Which types of cubic operator raise the lower bound

Example 1: digermane with its H3–Ge1–Ge2–H6 dihedral at 0°, in 3-21G

Digermane (Ge₂H₆, SMILES [GeH3][GeH3], with its heavy atoms numbered from the left), turned about its Ge1–Ge2 bond so that the dihedral H3–Ge1–Ge2–H6 is 0° (from 60°). Its nuclei are fixed at these points, in Å:
Ge1 0 1.182 0
Ge2 0 −1.182 0
H3 0 1.772 −1.377
H4 1.192 1.772 0.688
H5 −1.192 1.772 0.688
H6 0 −1.772 −1.377
H7 −1.192 −1.772 0.688
H8 1.192 −1.772 0.688
We keep 14 electrons in 28 localized RHF/3-21G orbitals, and freeze 56 core electrons. Filled in Hartree–Fock: 1 = σ(Ge1–Ge2), 2 = σ(Ge1–H3), 3 = σ(Ge1–H4), 4 = σ(Ge1–H5), 5 = σ(Ge2–H6), 6 = σ(Ge2–H7), 7 = σ(Ge2–H8). Empty: 8 = σ*(Ge1–Ge2), 9 = σ*(Ge1–H3), 10 = σ*(Ge1–H4), 11 = σ*(Ge1–H5), 12 = σ*(Ge2–H6), 13 = σ*(Ge2–H7), 14 = σ*(Ge2–H8). Outer (empty, and beyond the valence shells): 15–18 = s, px, py, pz on Ge1; 19–22 = s, px, py, pz on Ge2; 23 = s on H3; 24 = s on H4; 25 = s on H5; 26 = s on H6; 27 = s on H7; 28 = s on H8.

H is the Hamiltonian in these orbitals, defined by its integrals rounded to doubles, and E₀ is its lowest singlet energy, in this finite basis and not the continuum. Energies are in millihartree, measured from the Hartree–Fock energy, rounded to −4134.10392 hartree. Hartree–Fock means the solution that our iterations reach, which need not be the lowest. Bounds are proved, rounding errors included, and other numbers are only computed. The bounds are rounded outwards, and the windows between them come from the printed numbers, as do percentages. A solve can stop short of its optimum, usually by under 0.1 millihartree, so two solves of the same program can differ slightly.

A lower bound L comes from a semidefinite program that writes H − L as a sum of squares, plus terms that vanish at this electron number and spin. The P, Q and G conditions supply the squares O†O in which O is a sum of terms a_p a_q (P), of terms a†_p a†_q (Q), or of terms a†_p a_q and a constant (G). The T2′ condition supplies (C + u)†(C + u) + (C + v)(C + v)†, whose three-body parts cancel. Here C is a sum of cubic terms a†_p a_q a_r, and u and v are sums of single annihilators. We use the doublet part of T2′, in which C has spin ½ and is a sum of terms E_pq a_r, where E_pq = a†_p↑ a_q↑ + a†_p↓ a_q↓. The dual program minimizes the energy over one- and two-electron density matrices that give the vanishing terms a zero mean and no allowed square a negative one. No real state need have these relaxed density matrices. A square's mean is a quadratic form in its coefficients, so each condition says that this form's matrix has no negative eigenvalue. To write it, we normal-order the terms with respect to Hartree–Fock, and count distinct products of spin-orbital operators as orthonormal.

An upper bound comes from a trial state, for which we try two or more choices of orbitals and starting point, suggested by a rough solve with T2′, and keep the most promising. Apart from the bound, we compute the state's second-order perturbation correction, from a random sample of its terms if there are too many to sum.

A selected-CI trial state of about 1 million determinants in localized orbitals gives E₀ ≤ −146.2, and second-order perturbation theory would lower its energy by 0.87. P, Q and G give E₀ ≥ −194.8, so the window between the bounds is 48.6 wide.

The whole T2′ matrix has rows for 28³ = 21952 index triples pqr. It gives E₀ ≥ −148.4, a window of 2.2. We now build it up by type, with u and v ranging over all orbitals. We sort the orbitals into classes: f = 1–7 (filled); e = 8–14 (empty valence); o = 15–28 (outer). A pattern such as o†fo stands for the terms a†_p a_q a_r with p in o, one of q and r in f and the other in o. Each round tries adding each of several patterns, and keeps the one that gains most per new triple. We stop after 11 rounds, or sooner if we have 94% of the whole matrix's gain or fewer than three candidates.

Before trying a change, we find the lowest and the fifth-lowest eigenvalue of the enlarged T2′ matrix at the present relaxed density matrices, in thousandths. A negative eigenvalue is a violation, and any above −0.05 is shown as 0.

We consider the patterns with a class for every index. A round's candidates are those that hold under 45% of all triples and would add something, counting as one any that would add the same triples. If that makes 20 or more, we cut them down to those that would add at least 10% to our triples, or at least 2% of all triples. If there are more than twelve candidates, we make a quick estimate of the lowest eigenvalue with each, and try the seven with the lowest ratio of that to (new triples)^0.6, and four others at random.

Round 1. We try 11 of the 18 candidates.
pattern | new triples | lowest eigenvalue | fifth
f†ff | 343 | −2.2 | −1.7
f†fe | 686 | −8.1 | −5.7
f†ee | 343 | −14.4 | −5.2
f†eo | 1372 | 0 | 0
e†ff | 343 | −18.1 | −10.8
e†fe | 686 | −6.8 | −5.2
e†ee | 343 | −4.6 | −1.8
e†eo | 1372 | 0 | 0
o†ff | 686 | −0.1 | 0
o†ee | 686 | −0.1 | 0
o†oo | 2744 | 0 | 0
Gains (here and below, from the unrounded bounds), largest first: e†ff 10.1, f†ee 2.5, f†fe 2.3, e†fe 2.1, f†ff 0.10, e†ee 0.06, f†eo 0.00, e†eo 0.00, o†ff 0.00, o†ee 0.00, o†oo 0.00.
We add e†ff, which makes 343 triples and gives E₀ ≥ −184.7, a window of 38.5.

Round 2, with e†ff. We try 11 of the 17 candidates.
pattern | new triples | lowest eigenvalue | fifth
f†ff | 343 | −4.1 | −1.9
f†fe | 686 | −8.2 | −5.5
f†eo | 1372 | 0 | 0
e†fe | 686 | −5.2 | −4.2
e†ee | 343 | −5.7 | −4.1
e†eo | 1372 | −1.9 | −1.1
o†ff | 686 | −6.9 | −3.6
o†fe | 1372 | −1.6 | −1.3
o†fo | 2744 | −1.2 | −0.9
o†ee | 686 | −2.8 | −1.8
o†eo | 2744 | −3.5 | −2.3
Gains, largest first: o†ff 9.8, f†fe 6.9, o†eo 3.5, f†ff 2.0, e†fe 1.9, e†ee 1.9, o†ee 1.9, o†fo 1.1, o†fe 0.97, e†eo 0.72, f†eo 0.03.
We add o†ff, which makes 1029 triples and gives E₀ ≥ −174.9, a window of 28.7.

Round 3, with e†ff and o†ff. We try 11 of the 16 candidates.
pattern | new triples | lowest eigenvalue | fifth
f†ff | 343 | −5.3 | −3.2
f†fe | 686 | −8.8 | −5.8
f†fo | 1372 | −1.7 | −0.8
f†ee | 343 | −1.3 | −0.1
f†eo | 1372 | −0.1 | 0
e†fe | 686 | −6.4 | −5.1
e†fo | 1372 | −1.5 | −1.0
e†ee | 343 | −6.6 | −4.0
o†fe | 1372 | −2.4 | −2.1
o†ee | 686 | −1.8 | −1.3
o†eo | 2744 | −2.5 | −1.7
Gains, largest first: f†fe 6.2, f†ff 3.9, e†fe 3.4, e†ee 2.2, o†fe 1.8, o†eo 1.5, f†fo 1.2, e†fo 0.81, o†ee 0.80, f†ee 0.27, f†eo 0.10.
We add f†ff, which makes 1372 triples and gives E₀ ≥ −171.0, a window of 24.8.

Round 4, with e†ff, o†ff and f†ff. We try 11 of the 15 candidates.
pattern | new triples | lowest eigenvalue | fifth
f†fe | 686 | −8.4 | −5.9
f†ee | 343 | −6.2 | −4.0
f†eo | 1372 | −2.1 | −0.2
e†fe | 686 | −7.3 | −7.0
e†fo | 1372 | −1.9 | −1.1
e†ee | 343 | −5.9 | −4.9
e†oo | 1372 | −0.2 | −0.1
o†fe | 1372 | −2.6 | −2.0
o†fo | 2744 | −1.4 | −1.2
o†ee | 686 | −1.7 | −1.3
o†eo | 2744 | −2.4 | −1.6
Gains, largest first: e†fe 5.6, f†fe 5.3, o†fe 2.4, e†ee 2.2, f†ee 1.4, o†fo 1.4, o†eo 1.4, e†fo 1.2, o†ee 0.83, f†eo 0.64, e†oo 0.20.
We add e†fe, which makes 2058 triples and gives E₀ ≥ −165.5, a window of 19.3.

Round 5, with e†ff, o†ff, f†ff and e†fe. We try 11 of the 14 candidates.
pattern | new triples | lowest eigenvalue | fifth
f†fe | 686 | −5.2 | −3.6
f†fo | 1372 | −1.3 | −0.9
f†ee | 343 | −5.0 | −3.7
f†eo | 1372 | −2.5 | −0.9
e†fo | 1372 | −3.5 | −1.9
e†ee | 343 | −5.5 | −3.8
e†eo | 1372 | −1.8 | −1.0
e†oo | 1372 | −0.4 | −0.1
o†fe | 1372 | −2.1 | −1.9
o†ee | 686 | −1.8 | −1.4
o†eo | 2744 | −2.6 | −1.9
Gains, largest first: f†fe 4.4, e†fo 2.5, o†fe 2.4, o†eo 1.6, f†ee 1.5, f†fo 1.4, f†eo 1.3, e†ee 1.3, e†eo 1.1, o†ee 0.69, e†oo 0.27.
We add f†fe, which makes 2744 triples and gives E₀ ≥ −161.0, a window of 14.8.

Round 6, with e†ff, o†ff, f†ff, e†fe and f†fe. We try 11 of the 13 candidates.
pattern | new triples | lowest eigenvalue | fifth
f†fo | 1372 | −0.7 | −0.5
f†ee | 343 | −1.4 | −1.3
f†eo | 1372 | −2.0 | −0.7
f†oo | 1372 | −1.3 | −0.8
e†fo | 1372 | −1.7 | −1.3
e†ee | 343 | −0.9 | −0.7
e†oo | 1372 | −0.6 | −0.4
o†fe | 1372 | −1.8 | −1.3
o†fo | 2744 | −2.2 | −1.9
o†ee | 686 | −0.9 | −0.6
o†eo | 2744 | −1.9 | −1.5
Gains, largest first: o†fo 2.7, o†fe 2.3, e†fo 2.1, f†fo 1.2, f†eo 1.2, o†eo 1.2, f†oo 0.92, f†ee 0.89, e†ee 0.62, e†oo 0.41, o†ee 0.41.
We add f†ee, which makes 3087 triples and gives E₀ ≥ −160.2, a window of 14.0.

Round 7, with e†ff, o†ff, f†ff, e†fe, f†fe and f†ee.
pattern | new triples | lowest eigenvalue | fifth
f†fo | 1372 | −0.5 | −0.4
f†eo | 1372 | −2.9 | −1.4
f†oo | 1372 | −1.8 | −1.5
e†fo | 1372 | −2.2 | −1.6
e†ee | 343 | −0.6 | −0.4
e†eo | 1372 | −0.4 | −0.3
e†oo | 1372 | −0.6 | −0.3
o†fe | 1372 | −1.9 | −1.3
o†fo | 2744 | −2.7 | −2.1
o†ee | 686 | −0.8 | −0.7
o†eo | 2744 | −1.5 | −1.0
o†oo | 2744 | −0.6 | −0.4
Gains, largest first: o†fo 3.5, e†fo 2.5, o†fe 2.1, f†eo 1.9, f†oo 1.5, f†fo 1.1, o†eo 1.1, o†oo 0.80, e†eo 0.63, e†ee 0.56, e†oo 0.44, o†ee 0.42.
We add e†fo, which makes 4459 triples and gives E₀ ≥ −157.6, a window of 11.4.

Round 8, with e†ff, o†ff, f†ff, e†fe, f†fe, f†ee and e†fo.
pattern | new triples | lowest eigenvalue | fifth
f†fo | 1372 | −0.5 | −0.3
f†eo | 1372 | −1.4 | −0.3
f†oo | 1372 | −1.3 | −1.0
e†ee | 343 | −0.6 | −0.4
e†eo | 1372 | −0.3 | −0.2
e†oo | 1372 | −0.5 | −0.2
o†fe | 1372 | −1.6 | −1.1
o†fo | 2744 | −2.2 | −1.7
o†ee | 686 | −0.8 | −0.6
o†eo | 2744 | −1.3 | −0.8
o†oo | 2744 | −0.6 | −0.4
Gains, largest first: o†fo 3.7, o†fe 2.1, f†oo 1.7, f†eo 1.0, o†eo 0.98, f†fo 0.94, o†oo 0.85, e†eo 0.52, e†ee 0.51, e†oo 0.51, o†ee 0.38.
We add o†fe, which makes 5831 triples and gives E₀ ≥ −155.6, a window of 9.4.

Round 9, with e†ff, o†ff, f†ff, e†fe, f†fe, f†ee, e†fo and o†fe.
pattern | new triples | lowest eigenvalue | fifth
f†fo | 1372 | −0.6 | −0.4
f†eo | 1372 | −0.9 | −0.4
f†oo | 1372 | −1.1 | −0.9
e†ee | 343 | −0.5 | −0.3
e†eo | 1372 | −0.3 | −0.2
e†oo | 1372 | −0.1 | −0.1
o†fo | 2744 | −2.4 | −1.8
o†ee | 686 | −0.9 | −0.5
o†eo | 2744 | −1.4 | −0.9
o†oo | 2744 | −0.6 | −0.4
Gains, largest first: o†fo 4.0, f†oo 1.5, o†eo 1.0, f†fo 0.84, f†eo 0.83, e†eo 0.57, e†ee 0.55, o†oo 0.51, o†ee 0.40, e†oo 0.28.
We add e†ee, which makes 6174 triples and gives E₀ ≥ −155.0, a window of 8.8.

Round 10, with e†ff, o†ff, f†ff, e†fe, f†fe, f†ee, e†fo, o†fe and e†ee.
pattern | new triples | lowest eigenvalue | fifth
f†fo | 1372 | −0.6 | −0.4
f†eo | 1372 | −0.9 | −0.5
f†oo | 1372 | −1.1 | −0.9
e†eo | 1372 | −0.2 | −0.1
e†oo | 1372 | −0.2 | −0.1
o†fo | 2744 | −2.4 | −1.8
o†ee | 686 | −0.7 | −0.4
o†eo | 2744 | −1.2 | −0.9
o†oo | 2744 | −0.8 | −0.5
Gains, largest first: o†fo 3.8, f†oo 1.4, o†eo 1.2, f†fo 0.85, f†eo 0.80, o†oo 0.71, e†eo 0.44, o†ee 0.33, e†oo 0.32.
We add o†fo, which makes 8918 triples and gives E₀ ≥ −151.2, a window of 5.0.

Round 11, with e†ff, o†ff, f†ff, e†fe, f†fe, f†ee, e†fo, o†fe, e†ee and o†fo.
pattern | new triples | lowest eigenvalue | fifth
f†fo | 1372 | −0.1 | 0
f†eo | 1372 | −0.9 | −0.3
f†oo | 1372 | −0.4 | −0.2
e†eo | 1372 | −0.1 | 0
e†oo | 1372 | −0.1 | 0
o†ee | 686 | −0.4 | −0.3
o†eo | 2744 | −0.5 | −0.3
o†oo | 2744 | −0.3 | −0.2
Gains, largest first: f†eo 1.2, o†eo 0.47, f†oo 0.41, f†fo 0.32, o†oo 0.31, o†ee 0.28, e†eo 0.19, e†oo 0.18.
We add f†eo, which makes 10290 triples and gives E₀ ≥ −150.1, a window of 3.9.

So 47% of the triples gain 44.7 of the possible 46.4, or 96%.

Example 2: digermane with its Ge2–H8 bond stretched to 3.65 Å, in 3-21G

The definitions and methods carry over from above, with every symbol now referring to this example.

Digermane (Ge₂H₆, SMILES [GeH3][GeH3], with its heavy atoms numbered from the left), with its Ge2–H8 bond stretched from 1.50 to 3.65 Å. Its nuclei are fixed at these points, in Å:
Ge1 −0.022 1.194 0
Ge2 −0.035 −1.169 0
H3 0.67 1.78 −1.192
H4 0.67 1.78 1.192
H5 −1.395 1.791 0
H6 −0.727 −1.755 −1.192
H7 −0.727 −1.755 1.192
H8 3.312 −2.625 0
We keep 14 electrons in 28 localized RHF/3-21G orbitals, and freeze 56 core electrons. Filled in Hartree–Fock: 1 = σ(Ge1–Ge2), 2 = σ(Ge1–H3), 3 = σ(Ge1–H4), 4 = σ(Ge1–H5), 5 = σ(Ge2–H6), 6 = σ(Ge2–H7), 7 = σ(Ge2–H8). Empty: 8 = σ*(Ge1–Ge2), 9 = σ*(Ge1–H3), 10 = σ*(Ge1–H4), 11 = σ*(Ge1–H5), 12 = σ*(Ge2–H6), 13 = σ*(Ge2–H7), 14 = σ*(Ge2–H8). Outer (empty, and beyond the valence shells): 15–18 = s, px, py, pz on Ge1; 19–22 = s, px, py, pz on Ge2; 23 = s on H3; 24 = s on H4; 25 = s on H5; 26 = s on H6; 27 = s on H7; 28 = s on H8.

Energies are in millihartree, measured from the Hartree–Fock energy, rounded to −4133.89659 hartree.

A selected-CI trial state of about 500,000 determinants in natural orbitals gives E₀ ≤ −237.1, and second-order perturbation theory would lower its energy by 3.9. P, Q and G give E₀ ≥ −293.6, so the window between the bounds is 56.5 wide.

The whole T2′ matrix has rows for 28³ = 21952 index triples pqr. It gives E₀ ≥ −242.9, a window of 5.8. We now build it up by type, with u and v ranging over all orbitals. We sort the orbitals into classes: c = 7, 14 (most correlated, with an occupation in the trial state more than 0.3 from Hartree–Fock's); f = 1–6 (other filled); e = 8–13 (other empty valence); o = 15–28 (outer). A pattern such as o†co stands for the terms a†_p a_q a_r with p in o, one of q and r in c and the other in o, and ∗ is any orbital. Each round tries adding each of several patterns, and keeps the one that gains most.

We consider the patterns with at most one ∗. If there are more than twelve candidates, we make a quick estimate of the lowest eigenvalue with each, and try the seven with the lowest estimates, and four others at random.

Round 1. We try 11 of the 66 candidates.
pattern | new triples | lowest eigenvalue | fifth
c†ee | 72 | 0 | 0
c†e∗ | 600 | −4.2 | −1.9
f†cc | 24 | 0 | 0
f†f∗ | 1800 | −9.4 | −7.0
f†ee | 216 | −9.3 | −0.9
f†e∗ | 1800 | −19.4 | −9.1
e†ff | 216 | −10.1 | −2.1
e†f∗ | 1800 | −15.1 | −8.6
e†ee | 216 | −1.9 | −0.9
∗†ff | 1008 | −15.5 | −6.3
∗†ee | 1008 | −11.7 | −4.2
Gains (here and below, from the unrounded bounds), largest first: e†f∗ 9.1, ∗†ff 8.9, f†e∗ 7.2, f†f∗ 4.0, e†ff 2.7, ∗†ee 1.5, f†ee 0.84, c†e∗ 0.05, e†ee 0.01, c†ee 0.00, f†cc 0.00.
We add e†f∗, which makes 1800 triples and gives E₀ ≥ −284.5, a window of 47.4.

Round 2, with e†f∗. We try 11 of the 47 candidates.
pattern | new triples | lowest eigenvalue | fifth
c†f∗ | 600 | −9.7 | −4.3
f†c∗ | 648 | −9.4 | −5.7
f†f∗ | 1800 | −11.0 | −7.7
f†e∗ | 1800 | −15.3 | −11.7
e†e∗ | 1368 | −9.3 | −6.0
o†co | 784 | −0.8 | −0.6
∗†cf | 528 | −8.3 | −4.7
∗†ce | 672 | −7.2 | −4.7
∗†ff | 792 | −10.7 | −5.2
∗†fe | 1584 | −9.6 | −6.4
∗†ee | 1008 | −9.0 | −6.7
Gains, largest first: ∗†ff 12.4, f†e∗ 11.3, f†f∗ 11.0, ∗†fe 8.2, c†f∗ 5.9, ∗†ee 5.6, ∗†cf 4.7, f†c∗ 3.7, e†e∗ 3.7, ∗†ce 3.5, o†co 0.54.
We add ∗†ff, which makes 2592 triples and gives E₀ ≥ −272.1, a window of 35.0.

Round 3, with e†f∗ and ∗†ff. We try 11 of the 41 candidates.
pattern | new triples | lowest eigenvalue | fifth
c†f∗ | 528 | −6.7 | −4.1
f†c∗ | 648 | −7.9 | −4.9
f†f∗ | 1584 | −8.5 | −6.4
f†eo | 1008 | −1.9 | −0.8
f†e∗ | 1800 | −12.0 | −9.6
e†e∗ | 1368 | −8.7 | −5.5
o†ee | 504 | −1.6 | −1.2
∗†cf | 528 | −8.3 | −4.2
∗†ce | 672 | −5.6 | −3.9
∗†fe | 1584 | −8.9 | −7.0
∗†ee | 1008 | −10.0 | −7.7
Gains, largest first: f†e∗ 8.2, ∗†fe 7.9, ∗†cf 7.7, f†f∗ 6.3, ∗†ee 4.7, c†f∗ 4.6, ∗†ce 3.7, e†e∗ 3.6, f†c∗ 2.8, f†eo 1.3, o†ee 0.93.
We add f†e∗, which makes 4392 triples and gives E₀ ≥ −263.9, a window of 26.8.

Round 4, with e†f∗, ∗†ff and f†e∗. We try 11 of the 31 candidates.
pattern | new triples | lowest eigenvalue | fifth
c†f∗ | 528 | −4.2 | −3.0
c†e∗ | 600 | −5.3 | −2.5
f†c∗ | 504 | −5.2 | −3.2
f†f∗ | 1152 | −4.6 | −1.8
f†o∗ | 2520 | −3.1 | −2.1
e†c∗ | 504 | −4.1 | −1.6
o†eo | 2352 | −1.3 | −0.9
o†o∗ | 8232 | −3.0 | −2.6
∗†cf | 528 | −5.5 | −3.5
∗†ce | 528 | −3.7 | −2.1
∗†fe | 1152 | −3.5 | −2.0
Gains, largest first: o†o∗ 8.3, ∗†cf 6.7, f†o∗ 4.4, c†e∗ 4.0, c†f∗ 3.7, ∗†fe 3.6, ∗†ce 2.3, f†c∗ 2.0, f†f∗ 2.0, e†c∗ 1.7, o†eo 1.7.
We add o†o∗, which makes 12624 triples and gives E₀ ≥ −255.6, a window of 18.5.

Round 5, with e†f∗, ∗†ff, f†e∗ and o†o∗. We try 11 of the 26 candidates.
pattern | new triples | lowest eigenvalue | fifth
c†f∗ | 528 | −3.2 | −2.1
c†e∗ | 600 | −4.2 | −2.3
f†c∗ | 504 | −5.0 | −2.8
f†f∗ | 1152 | −4.7 | −1.4
e†c∗ | 504 | −3.7 | −1.3
e†e∗ | 1368 | −3.6 | −1.7
∗†cf | 528 | −5.0 | −2.8
∗†ce | 528 | −3.7 | −1.7
∗†co | 784 | −1.0 | −0.3
∗†fe | 1152 | −2.7 | −1.5
∗†ee | 792 | −1.6 | −0.7
Gains, largest first: ∗†cf 4.8, c†e∗ 4.2, c†f∗ 4.0, ∗†fe 3.4, f†c∗ 2.4, ∗†ce 2.4, e†e∗ 2.3, f†f∗ 1.8, e†c∗ 1.7, ∗†ee 1.4, ∗†co 0.87.
We add ∗†cf, which makes 13152 triples and gives E₀ ≥ −250.8, a window of 13.7.

Round 6, with e†f∗, ∗†ff, f†e∗, o†o∗ and ∗†cf. We try 11 of the 21 candidates.
pattern | new triples | lowest eigenvalue | fifth
c†f∗ | 480 | −1.4 | −0.8
c†e∗ | 600 | −2.6 | −1.3
f†fo | 1008 | −0.1 | −0.1
f†o∗ | 2520 | −0.9 | −0.4
e†c∗ | 504 | −3.4 | −1.9
e†e∗ | 1368 | −3.1 | −2.0
∗†ce | 528 | −3.3 | −1.9
∗†fe | 1152 | −1.5 | −0.8
∗†fo | 1344 | −0.2 | −0.1
∗†ee | 792 | −1.7 | −0.6
∗†oo | 2744 | −0.6 | −0.4
Gains, largest first: ∗†ce 2.5, c†e∗ 2.5, e†e∗ 2.3, ∗†fe 2.2, e†c∗ 1.9, f†o∗ 1.3, ∗†ee 1.2, c†f∗ 1.1, ∗†oo 1.0, ∗†fo 0.49, f†fo 0.21.
We add ∗†ce, which makes 13680 triples and gives E₀ ≥ −248.3, a window of 11.2.

Round 7, with e†f∗, ∗†ff, f†e∗, o†o∗, ∗†cf and ∗†ce. We try 11 of the 19 candidates.
pattern | new triples | lowest eigenvalue | fifth
c†f∗ | 480 | −0.8 | −0.3
c†e∗ | 552 | −1.0 | −0.4
f†oo | 1176 | −0.4 | −0.2
f†o∗ | 2520 | −0.8 | −0.4
e†e∗ | 1224 | −0.8 | −0.4
e†oo | 1176 | −0.2 | −0.1
o†ee | 504 | −0.3 | −0.1
o†e∗ | 1512 | −0.6 | −0.4
∗†co | 784 | −1.3 | −0.4
∗†fe | 1152 | −1.0 | −0.6
∗†ee | 792 | −1.0 | −0.5
Gains, largest first: ∗†fe 1.8, o†e∗ 1.8, f†o∗ 1.3, ∗†ee 1.2, c†e∗ 1.1, e†e∗ 0.90, ∗†co 0.84, c†f∗ 0.69, f†oo 0.66, o†ee 0.52, e†oo 0.15.
We add ∗†fe, which makes 14832 triples and gives E₀ ≥ −246.5, a window of 9.4.

Round 8, with e†f∗, ∗†ff, f†e∗, o†o∗, ∗†cf, ∗†ce and ∗†fe. We try 11 of the 14 candidates.
pattern | new triples | lowest eigenvalue | fifth
c†o∗ | 1176 | −0.3 | −0.1
f†fo | 1008 | −0.1 | 0
f†oo | 1176 | −0.3 | −0.2
f†o∗ | 2520 | −0.7 | −0.3
e†eo | 1008 | −0.1 | 0
e†e∗ | 1224 | −0.6 | −0.3
e†oo | 1176 | 0 | 0
e†o∗ | 2520 | −0.4 | −0.1
o†ee | 504 | −0.2 | −0.1
∗†co | 784 | −0.6 | −0.1
∗†eo | 1344 | −0.1 | 0
Gains, largest first: f†o∗ 0.98, e†e∗ 0.73, ∗†co 0.62, c†o∗ 0.46, o†ee 0.43, e†o∗ 0.42, f†oo 0.38, ∗†eo 0.21, f†fo 0.15, e†eo 0.15, e†oo 0.03.
We add f†o∗, which makes 17352 triples and gives E₀ ≥ −245.5, a window of 8.4.

So 79% of the triples gain 48.1 of the possible 50.7, or 95%.

Example 3: CuH₂⁻ with its Cu–H2 and Cu–H3 bonds stretched to 1.95 Å (singlet), in 6-31G

The definitions and methods carry over from above, with every symbol now referring to this example.

CuH₂⁻, linear at the metal, with its Cu–H2 and Cu–H3 bonds stretched from 1.51 to 1.95 Å. Its nuclei are fixed at these points, in Å:
Cu 0 0 0
H2 0 0 1.95
H3 0 0 −1.95
We keep 14 electrons in 22 localized RHF/6-31G orbitals, and freeze 18 core electrons. Filled in Hartree–Fock: 1 = dyz(Cu), 2 = dxz(Cu), 3 = dxy(Cu), 4 = dx²−y²(Cu), 5 = dz²(Cu), 6 = σ(Cu–H2), 7 = σ(Cu–H3). Empty: 8 = σ*(H2–Cu–H3). Outer (empty, and beyond the valence shells): 9–20 = s, px, py, pz, px′, py′, pz′, dxy, dyz, dz², dxz, dx²−y² on Cu; 21 = s on H2; 22 = s on H3.

Energies are in millihartree, measured from the Hartree–Fock energy, rounded to −1639.69449 hartree.

A selected-CI trial state of about 1 million determinants in natural orbitals gives E₀ ≤ −252.3, and second-order perturbation theory would lower its energy by 0.18. P, Q and G give E₀ ≥ −301.4, so the window between the bounds is 49.1 wide.

The whole T2′ matrix has rows for 22³ = 10648 index triples pqr. It gives E₀ ≥ −255.8, a window of 3.5. We now build it up by type, with u and v ranging over all orbitals. We sort the orbitals into classes: c = 5, 8 (most correlated, with an occupation in the trial state more than 0.1 from Hartree–Fock's); f = 1–4, 6, 7 (other filled); o = 9–22 (outer). A pattern such as o†co stands for the terms a†_p a_q a_r with p in o, one of q and r in c and the other in o, and ∗ is any orbital. Each round tries adding each of several patterns, and keeps the one that gains most.

We consider the patterns with a class for every index and, since their lowest eigenvalues all look small beside the whole matrix's gain, also those with two ∗. If there are more than twelve candidates, we make a quick estimate of the lowest eigenvalue with each, and try the seven with the lowest estimates, and four others at random.

Round 1. We try 11 of the 21 candidates.
pattern | new triples | lowest eigenvalue | fifth
c†cc | 8 | 0 | 0
c†cf | 48 | 0 | 0
c†fo | 336 | −0.1 | 0
c†oo | 392 | 0 | 0
f†fo | 1008 | −2.1 | 0
o†co | 784 | −2.0 | −0.5
o†ff | 504 | −2.2 | 0
o†fo | 2352 | −2.7 | −2.3
c†∗∗ | 968 | −13.1 | −2.0
∗†c∗ | 1848 | −25.8 | −13.0
f†∗∗ | 2904 | −28.4 | −9.3
Gains (here and below, from the unrounded bounds), largest first: ∗†c∗ 8.2, f†∗∗ 5.1, o†fo 1.6, c†∗∗ 1.1, o†ff 0.09, o†co 0.06, f†fo 0.01, c†cc 0.00, c†cf 0.00, c†fo 0.00, c†oo 0.00.
We add ∗†c∗, which makes 1848 triples and gives E₀ ≥ −293.2, a window of 40.9.

Round 2, with ∗†c∗.
pattern | new triples | lowest eigenvalue | fifth
c†ff | 72 | −8.4 | −0.6
c†fo | 336 | −2.3 | −1.1
c†oo | 392 | −6.8 | −0.4
f†ff | 216 | −11.8 | −1.7
f†fo | 1008 | −5.5 | −4.0
f†oo | 1176 | −13.1 | −1.3
o†ff | 504 | −7.5 | −4.2
o†fo | 2352 | −12.1 | −2.9
o†oo | 2744 | −5.0 | −3.2
c†∗∗ | 800 | −9.4 | −2.7
f†∗∗ | 2400 | −24.3 | −6.5
Gains, largest first: o†ff 13.5, f†∗∗ 10.6, o†fo 9.4, o†oo 5.2, f†fo 4.4, c†∗∗ 4.3, f†oo 3.7, f†ff 2.6, c†ff 1.9, c†fo 1.3, c†oo 1.2.
We add o†ff, which makes 2352 triples and gives E₀ ≥ −279.7, a window of 27.4.

Round 3, with ∗†c∗ and o†ff.
pattern | new triples | lowest eigenvalue | fifth
c†ff | 72 | −8.1 | −0.7
c†fo | 336 | −1.6 | −0.9
c†oo | 392 | −6.3 | −0.3
f†ff | 216 | −8.1 | −1.2
f†fo | 1008 | −5.2 | −3.3
f†oo | 1176 | −8.6 | −0.8
o†fo | 2352 | −8.8 | −2.5
o†oo | 2744 | −5.1 | −2.7
c†∗∗ | 800 | −8.9 | −1.9
f†∗∗ | 2400 | −18.7 | −5.0
Gains, largest first: f†∗∗ 10.8, o†fo 8.4, c†∗∗ 7.1, f†fo 5.0, o†oo 4.8, c†ff 4.7, f†ff 3.9, f†oo 2.1, c†fo 1.4, c†oo 0.98.
We add f†∗∗, which makes 4752 triples and gives E₀ ≥ −268.9, a window of 16.6.

Round 4, with ∗†c∗, o†ff and f†∗∗.
pattern | new triples | lowest eigenvalue | fifth
c†ff | 72 | −2.7 | −0.6
c†fo | 336 | −1.0 | −0.5
c†oo | 392 | −10.9 | −0.1
o†fo | 2352 | −4.5 | −1.9
o†oo | 2744 | −3.9 | −0.9
c†∗∗ | 800 | −11.2 | −1.1
Gains, largest first: c†∗∗ 7.1, o†fo 5.4, c†ff 4.1, o†oo 3.2, c†oo 2.4, c†fo 1.3.
We add c†∗∗, which makes 5552 triples and gives E₀ ≥ −261.8, a window of 9.5.

So 52% of the triples gain 39.6 of the possible 45.6, or 87%.